An SU(N) antiferromagnet on a graph of seven sites and twelve bonds

Each site has one of N colours A, B, …, and Pᵢⱼ swaps two sites. Enclose the lowest eigenvalue E₀ of
  (a) H = 4P₁₂ + 3P₂₃ + 3P₂₄ + 2P₂₅ + 3P₂₆ + 3P₂₇ + 2P₃₄ + 3P₃₇ + 3P₄₇ + 4P₅₆ + 2P₅₇ + 4P₆₇, with N = 3
  (b) H = P₁₂ + P₂₃ + P₂₄ + P₂₅ + P₂₆ + P₂₇ + P₃₄ + P₃₇ + P₄₇ + P₅₆ + P₅₇ + P₆₇, with N = 3
  (c) H = 3P₁₂ + P₂₃ + P₂₄ + 4P₂₅ + 4P₂₆ + 3P₂₇ + P₃₄ + P₃₇ + 3P₄₇ + 3P₅₆ + 4P₅₇ + 4P₆₇, with N = 4

(a) Each swap is ±1, so E₀ ≥ −36. A group of sites is classified by Young diagrams of at most N rows, written by their row lengths. The sum of the swaps of a new site with the group equals the content of the new box, its column minus its row (Jucys and Murphy). Too few colours forbid the lowest contents. All the swaps within a group add up to the sum of its contents. Split H into the left sides of
  P₁₂ + P₂₃ + P₂₄ + P₂₅ ≥ −2: site 2's box has content at least 1 − N = −2
  2(P₂₆ + P₅₆ + P₆₇) ≥ −4: site 6's box has content at least −2
  P₃₇ + P₄₇ + P₅₇ + P₆₇ ≥ −2: site 7's box has content at least −2
  2(P₂₃ + P₂₄ + P₂₇ + P₃₄ + P₃₇ + P₄₇) ≥ −4: the narrowest diagram has contents 0, −1, −2, 1
  P₂₅ + P₂₆ + P₂₇ + P₅₆ + P₅₇ + P₆₇ ≥ −2: the narrowest diagram has contents 0, −1, −2, 1
  3P₁₂ + P₅₆ ≥ −4
The shared terms add up: 3 + 1 = 4 for P₁₂; 1 + 2 + 1 = 4 for P₅₆; 1 + 2 = 3 for P₂₃, P₂₄, P₃₇, P₄₇; 1 + 1 = 2 for P₂₅, P₅₇; 2 + 1 = 3 for P₂₆, P₂₇; 2 + 1 + 1 = 4 for P₆₇. So E₀ ≥ −18.

For an upper bound, take the antisymmetric states of colours A on site 1; ABC on sites 2, 3 and 4; ABC on sites 5, 6 and 7. A swap is −1 within a group, and between groups its mean is the chance that the two colours agree. So ⟨H⟩ = 4·(1/3) + 3·(−1) + 3·(−1) + 2·(1/3) + 3·(1/3) + 3·(1/3) + 2·(−1) + 3·(1/3) + 3·(1/3) + 4·(−1) + 2·(−1) + 4·(−1) = −12.

Hence −18 ≤ E₀ ≤ −12, a gap of 25% of the trial energy's depth below the spectrum's mean (at 12). Numerically (uncertified) E₀ ≈ −15.2018, so the upper bound has 53% of the slack.

(b) Each swap is ±1, so E₀ ≥ −12. Split H into the left sides of
  (1/2)(P₁₂ + P₂₃ + P₂₄ + P₂₅ + P₂₆) ≥ −1: site 2's box has content at least −2
  (1/2)(P₃₇ + P₄₇ + P₅₇ + P₆₇) ≥ −1: site 7's box has content at least −2
  (1/2)(P₂₃ + P₂₄ + P₂₇ + P₃₄ + P₃₇ + P₄₇) ≥ −1: the narrowest diagram has contents 0, −1, −2, 1
  (1/2)(P₂₅ + P₂₆ + P₂₇ + P₅₆ + P₅₇ + P₆₇) ≥ −1: the narrowest diagram has contents 0, −1, −2, 1
  (1/2)P₁₂ + (1/2)P₃₄ + (1/2)P₅₆ ≥ −3/2
Here 1/2 + 1/2 = 1 for P₁₂, P₃₄, P₅₆, P₂₃, P₂₄, P₂₅, P₂₆, P₃₇, P₄₇, P₅₇, P₆₇, P₂₇. So E₀ ≥ −11/2 = −5.5.

For an upper bound, take the antisymmetric states of colours A on site 1; ABC on sites 2, 3 and 4; ABC on sites 5, 6 and 7. So ⟨H⟩ = 1/3 − 1 − 1 + 1/3 + 1/3 + 1/3 − 1 + 1/3 + 1/3 − 1 − 1 − 1 = −4.

Hence −5.5 ≤ E₀ ≤ −4, a gap of 19% of the trial energy's depth below the spectrum's mean (at 4). Numerically E₀ ≈ −5.0000, so the upper bound has 67% of the slack.

(c) Each swap is ±1, so E₀ ≥ −32. The swaps of two new sites with a group add up to their two contents minus their own swap, which must be 1 if their boxes share a row and −1 if they share a column. Split H into the left sides of
  P₂₅ + P₂₆ + P₅₇ + P₆₇ ≥ −4: adding 2 and 7 to {5, 6} gives at least −2 − 3 + 1 from (1, 1), −1 + 0 − 1 from (2)
  (1/2)(P₂₄ + P₂₅ + P₂₆ + P₄₇ + P₅₇ + P₆₇) ≥ −2: adding 2 and 7 to {4, 5, 6} gives at least 1 − 3 − 1 from (1, 1, 1), −2 − 3 + 1 from (2, 1), −1 + 0 − 1 from (3)
  (1/2)(P₁₂ + P₂₃ + P₂₅ + P₂₆) ≥ −3/2: site 2's box has content at least −3
  (3/2)(P₁₂ + P₂₅ + P₂₆ + P₂₇) ≥ −9/2: site 2's box has content at least −3
  (1/2)(P₂₃ + P₂₄ + P₂₅ + P₂₆ + P₃₇ + P₄₇ + P₅₇ + P₆₇) ≥ −2: adding 2 and 7 to {3, 4, 5, 6} gives at least 1 + 2 − 1 from (1, 1, 1, 1), 0 − 3 − 1 from (2, 1, 1), −2 − 1 − 1 from (2, 2), −2 − 3 + 1 from (3, 1), −1 + 0 − 1 from (4)
  (3/2)(P₂₇ + P₄₇ + P₅₇ + P₆₇) ≥ −9/2: site 7's box has content at least −3
  (1/2)(P₃₇ + P₄₇ + P₅₇ + P₆₇) ≥ −3/2: site 7's box has content at least −3
  P₁₂ + P₃₄ + 3P₅₆ ≥ −5
Here 1 + 1/2 + 3/2 = 3 for P₁₂; 1 + 1/2 + 1/2 + 3/2 + 1/2 = 4 for P₂₅, P₂₆, P₅₇, P₆₇; 1/2 + 1/2 = 1 for P₂₄, P₂₃, P₃₇; 1/2 + 1/2 + 3/2 + 1/2 = 3 for P₄₇; 3/2 + 3/2 = 3 for P₂₇. So E₀ ≥ −25.

For an upper bound, take the antisymmetric states of colours A on site 1; ABCD on sites 2, 5, 6 and 7; AB on sites 3 and 4. So ⟨H⟩ = 3·(1/4) + 1/4 + 1/4 + 4·(−1) + 4·(−1) + 3·(−1) − 1 + 1/4 + 3·(1/4) + 3·(−1) + 4·(−1) + 4·(−1) = −83/4 = −20.75.

Hence −25 ≤ E₀ ≤ −20.75, a gap of 15% of the trial energy's depth below the spectrum's mean (at 8).